Weighted clusters for the mixed-field Ising antiferromagnet on a modulated body-centred cubic lattice, J = (1, 0.4, 0.6), g = 4, h = 0.8

Spins 1/2 with Pauli matrices X, Y, Z sit on an infinite body-centred cubic lattice with a periodic pattern of couplings. Its 3D cell has five sites (A1 to A4, B), and A2(−1,0,0) is A2 shifted by (−1,0,0) cells. Each cell's 20 bonds form three symmetry classes:
class 1, J₁ = 1: A1–A2, A1–A2(−1,0,0), A3–A4, A3–A4(−1,0,0) (making chains)
class 2, J₂ = 0.4: A1–A3(0,0,1), A1–A3(−1,0,1), A1–A4(0,−1,1), A1–A4(−1,−1,1), A2–A3, A2–A3(−1,0,0), A2–A4(0,−1,0), A2–A4(−1,−1,0) (making one-dimensional strands)
class 3, J₃ = 0.6: A1–B(0,−1,0), A1–B(−1,−1,0), A2–B, A2–B(−1,0,0), A3–B(0,0,−1), A3–B(−1,0,−1), A4–B, A4–B(1,0,0) (making one-dimensional strands)
H = Σ J ZᵢZⱼ − h Σ Xᵢ − g Σ Zᵢ counts each bond once, with g = 4 and h = 0.8. Bound the ground-state energy per site, e.

Bounds are rounded outwards (lower ones down, upper ones up). Gaps and percentages come from the printed numbers.

Let z₁, z₂, z₃ be the means of ⟨ZZ⟩ over each class, x(A), x(B) those of ⟨X⟩ over each letter's sites and m(A), m(B) those of ⟨Z⟩ over each letter's sites. Then e = 0.8 z₁ + 0.64 z₂ + 0.96 z₃ − 0.64 x(A) − 0.16 x(B) − 3.2 m(A) − 0.8 m(B). A site's X term anticommutes with its half of its bonds plus its Z term, of norm 6.4 at an A site and 6.4 at a B site. Their squares add, so e ≥ −(4/5)√(0.8² + 6.4²) − (1/5)√(0.8² + 6.4²) ≥ −6.4499.

Any state bounds e from above. These repeat a unit along the given cell vectors, perhaps with commuting or disjoint gates on top, so that interval arithmetic can evaluate them on the infinite lattice.
optimized unit | repeated by | e ≤
ten unentangled spins | (1,0,0) (1,−1,1) (0,1,1) | −2.5873
ten spins with 40 commuting gates exp(−iθSᶻSᶻ), one a bond, in local axes | (1,0,0) (1,−1,1) (0,1,1) | −2.5880
one 15-site and one 5-site cluster | (2,0,0) (1,−1,1) (1,−1,−1) | −2.5877
one 15-site and one 5-site cluster joined by five 4-site gates | (2,0,0) (1,−1,−1) (0,1,−1) | −2.5879

For Anderson's cluster bound, spread one cell's total couplings, 4 for z₁, 3.2 for z₂, 4.8 for z₃, −3.2 for x(A), −0.8 for x(B), −16 for m(A) and −4 for m(B), over the matching terms in a cluster, to make an operator W. Averaged over its symmetry copies, ⟨W⟩ = 5e in the ground state, so e ≥ λ/5 for its lowest eigenvalue λ. The weights can be tuned, and other terms added with weights that cancel over equivalent places, since neither changes that average. These are five of 35 clusters tried with tuned weights, each the best trade-off of bound and simplicity in its size range, except III, picked as a weaker contrast:
I, A1 with four of its eight neighbours and one further site: A1, A2, A2(−1,0,0), B(−1,0,0), A3(0,0,1), A3(−1,0,1)
II, a class-1 bond with six of its 14 neighbours: A1, A2, A1(1,0,0), A2(−1,0,0), A3(0,0,1), A4(−1,−1,0), B(−1,0,0), B(0,−1,0)
III, a class-2 square with three of its 20 neighbours and one further site: A1, A3(0,0,1), A1(1,0,0), A4(0,−1,1), A2, A2(0,0,1), A2(1,0,1), B(0,0,1)
IV, a square with seven of its 22 neighbours: A1, A2, A3(−1,0,0), A2(−1,0,0), B(−1,0,0), A3(0,0,1), A3(−1,0,1), A4(−1,0,0), A4(−2,0,0), A3, A3(−2,0,0)
V, B with its eight neighbours and four further sites: B, A2, A4, A1(0,1,0), A2(1,0,0), A3(0,0,1), A4(−1,0,0), A1(1,1,0), A3(1,0,1), A3, A1(1,0,0), A2(0,1,0), A4(0,0,1)

The table has certified lower bounds on e, with the number of free weights in brackets. The gap is from a row's best bound to the best trial state's energy, relative to that energy's magnitude, 2.5880.
cluster | sites | bonds by class | equal weights | tuned weights | added pair terms | added three-site terms | gap | seconds
I | 6 | 2+2+4 | −3.6254 | −2.5973 (5) | −2.5972 (14) | −2.5972 (24) | 0.36% | 0.2
II | 8 | 3+4+6 | −2.7207 | −2.5916 (8) | −2.5913 (25) | −2.5912 (79) | 0.12% | 2
III | 8 | 2+8+2 | −3.1128 | −2.6010 (11) | −2.5982 (35) | −2.5972 (125) | 0.36% | 4
IV | 11 | 6+6+6 | −2.9171 | −2.5896 (16) | −2.5893 (77) | not run | 0.050% | 24
V | 13 | 8+8+8 | −2.8132 | −2.5892 (2) | −2.5892 (3) | not run | 0.046% | 13
On V, tuned weights close 99% of the gap from −2.8132 and added pair terms none.

Number the sites of II from 1 to 8. Each row's terms share its weight evenly.
for | terms | equal weight | mean in a ground state of that W | tuned weight
z₁ | 1–2 | 4/3 | −0.921 | 1.8
z₁ | 1–4, 2–3 | 8/3 | −0.644 | 2.2
z₂ | 1–5, 2–6 | 1.6 | −0.223 | 2.1
z₂ | 3–5, 4–6 | 1.6 | 0.062 | 1.1
z₃ | 1–8, 2–7 | 1.6 | −0.777 | 2.3
z₃ | 3–8, 4–7 | 1.6 | −0.500 | 1.3
z₃ | 5–7, 6–8 | 1.6 | −0.082 | 1.2
x(A) | 1, 2 | −16/15 | 0.267 | −1.8
x(A) | 3, 4 | −16/15 | 0.539 | −0.7
x(A) | 5, 6 | −16/15 | 0.503 | −0.7
x(B) | 7, 8 | −0.8 | 0.481 | −0.8
m(A) | 1, 2 | −16/3 | 0.026 | −8.5
m(A) | 3, 4 | −16/3 | 0.316 | −3.8
m(A) | 5, 6 | −16/3 | 0.740 | −3.7
m(B) | 7, 8 | −4 | 0.170 | −4
Equal weights let m(A) be 0.026 on site 1 but 0.740 on the equivalent site 5. Tuning gives these two terms the weights −4.3 and −1.9, and both means become 0.164 in a mixture of the tuned W's lowest states. With these rounded weights, interval Cholesky factorization proves W ≥ −12.9589, so e ≥ −2.5918. The table's −2.5916 comes from a separate certificate, with the weights tuned to seven decimals.

The best lower bound is the table's entry for V with tuned weights, whose certificate isn't printed. So −2.5892 ≤ e ≤ −2.5880. Diagonalizing 15 sites with periods (2,0,1) (1,1,0) (1,0,−1) gives an uncertified −2.3250, which the upper bound rules out for the infinite lattice.

Retuning cluster IV, without added terms, at other values of g gives these bounds, beside some of its uncertified means:
g | e ≥ | m(A) | m(B)
1 | −2.4698 | 0.01 | 0.01
2 | −2.4804 | 0.02 | 0.02
3 | −2.5070 | 0.04 | 0.04
5 | −3.0052 | 0.70 | 0.68
6 | −3.8150 | 0.88 | 0.88
8 | −5.6970 | 0.97 | 0.97
Used as a trial state at another g, the original ground state has energy e + (−0.8 m(A) − 0.2 m(B))(g − 4), which can't be below that row's bound. Since e ≤ −2.5880, g = 5 gives 0.8 m(A) + 0.2 m(B) ≤ (−3.0052 + 2.5880)/(−1) ≤ 0.418 and g = 3 gives 0.8 m(A) + 0.2 m(B) ≥ (−2.5070 + 2.5880)/1 ≥ 0.081.